Particular solutions in a notched heptagon

The vertices are A(0, 0), B(9, 0), C(9, 2), D(5, 3), E(2, 1), F(4, 3) and G(0, 2), anticlockwise. Enclose the lowest eigenvalues of the continuum −∇² with hard walls.

Bounds are rounded outwards (lower ones down, upper ones up), and the relative error ε is rounded up.

In polar coordinates about a corner, with θ = 0 on the next side and continuous across the polygon, write [ν] = J_ν(1.3r) sin νθ. If ν is a multiple of 180°/angle, this vanishes on both adjacent sides. The sum u of the terms below solves −∇²u = 1.3²u exactly, and is fitted to be small on the walls. Every fit starts from an accurate finite-element estimate of the level.

corner | angle | terms | r, θ at (5.5, 1.5) | value there
A | 90° | −2.26[2] − 0.83[4] | 5.701, 15.3° | 0.2486
B | 90° | 1.56[2] | 3.808, 66.8° | 0.0721
C | 104.04° | 0.6[1.730] − 1.03[3.460] | 3.536, 22.2° | −0.3904
D | 132.27° | 0.95[1.361] − 0.31[2.722] | 1.581, 74.7° | 0.5154
E | 348.69° | 0.05[0.516] + 0.52[1.032] − 0.52[2.065] + 0.71[2.581] − 0.67[3.097] + 0.21[3.614] | 3.536, 323.1° | 0.7372
F | 30.96° | 0.17[5.813] | 2.121, 121.0° | −0.0005
G | 104.04° | 0.79[1.730] − 1.39[3.460] | 5.523, 84.8° | −0.1824

side | u at its midpoint, corner by corner | proved bound on its size along the side
AB | −0.294 + 0.008 + 0.353 + 0.007 − 0.071 = 0.003 | 0.066
BC | −0.0351 − 0.0805 − 0.1855 + 0.0528 + 0.2491 = 0.0008 | 0.019
CD | −0.138 + 0.489 − 0.222 − 0.002 − 0.144 = −0.017 | 0.045
DE | −0.221 − 0.208 − 0.012 − 5×10⁻⁵ + 0.460 ≈ 0.019 | 0.036
EF | −0.540 − 0.050 + 0.144 − 0.040 + 0.476 = −0.010 | 0.022
FG | −0.600 + 0.240 + 0.188 + 0.055 + 0.141 = 0.024 | 0.044
GA | −0.012 − 0.266 − 3×10⁻⁵ + 0.256 + 0.040 ≈ 0.018 | 0.036

On the disc of radius 1.3 about (5.5, 1.5), the angular mean of u is 1.000 J₀(1.3r), whose square integrates to 1.000²π×1.3²(J₀² + J₁²), with J₀ = 0.404 and J₁ = 0.577 at the rim. So ‖u‖ ≥ 1.62. Then ε = (wall maximum)√area/‖u‖ ≤ 0.066√22/1.62 ≤ 0.20, and Moler–Payne puts a level between 1.3²/(1 ± ε), in [1.40, 2.12]. It is λ₁, since finite elements prove λ₂ ≥ 2.68. Longer sums, with the wavenumber refitted, give:

terms | relative error ε | lower | upper | time
24 | 0.062 | 1.60 | 1.82 | 0.8 s
32 | 0.0065 | 1.698 | 1.722 | 0.9 s
40 | 0.00070 | 1.7085 | 1.7110 | 1.1 s
48 | 0.00021 | 1.70943 | 1.71016 | 1.3 s

With one corner left out and all 40 terms placed at the others, ε is 0.84 without E (ν = 0.516), 0.062 without D (ν = 1.361), 0.0059 without C (ν = 1.730), 0.00073 without B (ν = 2), 0.00062 without F (ν = 5.813), 0.00047 without A (ν = 2) and 0.00028 without G (ν = 1.730).

Higher levels are enclosed in the same way, and numbered by finite-element bounds on their neighbours.

level | the one before ≤ | the next ≥ | ε, 48 terms | enclosure
2 | 1.71 | 3.72 | 0.0012 | 2.7235 to 2.7301
3 | 2.73 | 3.89 | 0.018 | not identified
4 | 3.84 | 5.23 | 0.0095 | 3.935 to 4.011